Stretching zero-point energy of trifluoro(methyl)germane

Consider the 7 bonds of trifluoro(methyl)germane (SMILES [CH3][Ge]([F])([F])[F]), leaving out all other motion: 1, 2 and 3 are Ge–F (1.727 Å, a = 1.79 Å⁻¹); 4 is C–Ge (1.926 Å, a = 1.52 Å⁻¹); 5, 6 and 7 are C–H (1.099 Å, a = 1.92 Å⁻¹). With Δrᵢ a bond's extension and aᵢ its Morse parameter, let xᵢ = aᵢΔrᵢ ∈ ℝ, pᵢ = −i∂/∂xᵢ and yᵢ = 1 − exp(−xᵢ). Wilson's kinetic matrix and B3LYP/def2-SVP force constants, rounded and without couplings under 0.4%, give symmetric matrices g and f. In cm⁻¹, H = p·gp + y·fy, with

p·gp = 3.57(p₁² + p₂² + p₃²) + 3.77p₄² + 66.8(p₅² + p₆² + p₇²) − 0.39(p₁p₂ + p₁p₃ + p₂p₃) − 0.49(p₁p₄ + p₂p₄ + p₃p₄) − 2.7(p₄p₅ + p₄p₆ + p₄p₇) − 3.5(p₅p₆ + p₅p₇ + p₆p₇),
y·fy = 38600(y₁² + y₂² + y₃²) + 31500y₄² + 37100(y₅² + y₆² + y₇²) + 1900(y₁y₂ + y₁y₃ + y₂y₃) + 740(y₁y₄ + y₂y₄ + y₃y₄) + 310(y₄y₅ + y₄y₆ + y₄y₇).

Bound its lowest eigenvalue E. All claims are about this model, not about experiment.

Bounds, including any figure marked "at least", are rounded outwards (lower ones down, upper ones up); within lower bounds, ε and d·η/2 are rounded up, and the bonds' energies down. The percentages below come from the printed numbers.

Uncoupled, each bond would be a Morse oscillator with energy √(gᵢᵢfᵢᵢ) − gᵢᵢ/4, in all 3·370.324 + 343.666 + 3·1557.555 = 6127.303. Since |2gᵢⱼpᵢpⱼ| ≤ ε(gᵢᵢpᵢ² + gⱼⱼpⱼ²) for ε = |gᵢⱼ|/√(gᵢᵢgⱼⱼ), and likewise for f, paying for the cross terms leaves the shares (0.823, 0.823, 0.823, 0.541, 0.86, 0.86, 0.86) of the gᵢᵢ and (0.939, 0.939, 0.939, 0.952, 0.995, 0.995, 0.995) of the fᵢᵢ. So E ≥ 3·325.59 + 246.8 + 3·1441.88 = 5549.21, and with one quantum in bond 4 the next level is at least 6039.75.

Completing a square with any vector field F(x) gives p·gp ≥ div F − F·g⁻¹F. Take F = N(y − η) for a matrix N with diagonal d, so that div F = Σdᵢ(1 − yᵢ), and put η = f⁻¹d/2. What remains is a quadratic form, and

E ≥ tr N − d·η/2 whenever f − Nᵀg⁻¹N ⪰ 0.

For N = diag(344.3, 344.3, 344.3, 223.8, 1492.8, 1492.8, 1492.8) that matrix has the pivots 4990, 4710, 4270, 15900, 3060, 2300, 7.99, and E ≥ 5735.1 − 47.55. The choice N = √(gf) makes the matrix vanish. Its trace is half the sum of the harmonic frequencies 656.2, 739.1, 753.0, 753.0, 3065.9, 3189.5, 3189.5, which before their rounding is at least 6173.071. It has d = (370.34, 370.34, 370.34, 340.77, 1573.76, 1573.76, 1573.76) and η = (0.00453, 0.00453, 0.00453, 0.00494, 0.0212, 0.0212, 0.0212), whose unrounded values give d·η/2 ≤ 53.376.

From above, take the product of exp(−bᵢ(1 − mᵢ)xᵢ + bᵢyᵢ), with b = (104, 104, 104, 91.41, 23.57, 23.57, 23.57) and means ⟨y⟩ = m = (0.00454, 0.00454, 0.00454, 0.005, 0.0212, 0.0212, 0.0212). Its energy is 3037.48 (kinetic) + 3036.64 (variances) + 53.46 (m·fm). Ritz's method multiplies it by polynomials in y. Each distance below is to the best opposite bound, 6119.695 or 6119.717, relative to the anharmonic correction 53.376.

method | bound | distance | time
N diagonal | ≥ 5687.55 | 810% | 40 ms
N on bonds that meet (31 entries) | ≥ 6118.89 | 1.5% | 40 ms
N full (49 entries) | ≥ 6119.695 | 0.041% | 9 ms
degree 0 (1 function) | ≤ 6127.6 | 15% | 40 ms
degree 2 (36 functions) | ≤ 6119.86 | 0.31% | 60 ms
degree 4 (330 functions) | ≤ 6119.719 | 0.045% | 60 ms
degree 6 (1716 functions) | ≤ 6119.717 | 0.041% | 100 ms

Temple's inequality cannot start, since 6039.75 is 80.0 below the trial energy. So 6119.695 ≤ E ≤ 6119.717 for trifluoro(methyl)germane, and the uncoupled value is too high by at least 7.5.

Forcing some entries of N to zero, and maximizing its trace again, shows what the 5 kinds of pair with the largest |NᵢⱼNⱼᵢ| are worth; the loss is the fall in the lower bound. Couplings are relative to the geometric mean of the diagonal, and the correlation of the y's is the Ritz state's.

pairs | bonds | in g | in f | correlation | loss
(4,5) (4,6) (4,7) | C–Ge, C–H | −0.085 | 0.005 | −0.035 | 100
(5,6) (5,7) (6,7) | C–H, C–H | −0.026 | 0 | −0.013 | 120
(1,4) (2,4) (3,4) | Ge–F, C–Ge | −0.067 | 0.011 | −0.039 | 36
(1,2) (1,3) (2,3) | Ge–F, Ge–F | −0.055 | 0.025 | −0.040 | 36
(1,6) (2,5) (3,7) | Ge–F, C–H | 0 | 0 | −0.0001 | 0.39

For other masses, recalculate the full N, and the Ritz value at degree 6 with b and m adapted to the new g. A deuteron on bond 5 makes g₅₅ = 35.99 and 5707.452 ≤ E ≤ 5707.478.

Gaps and ratios use the printed bounds unless stated. Intermediate decimals and uncertified values are each rounded from full precision. The final lower bound is that of the full N, kept to eight decimals.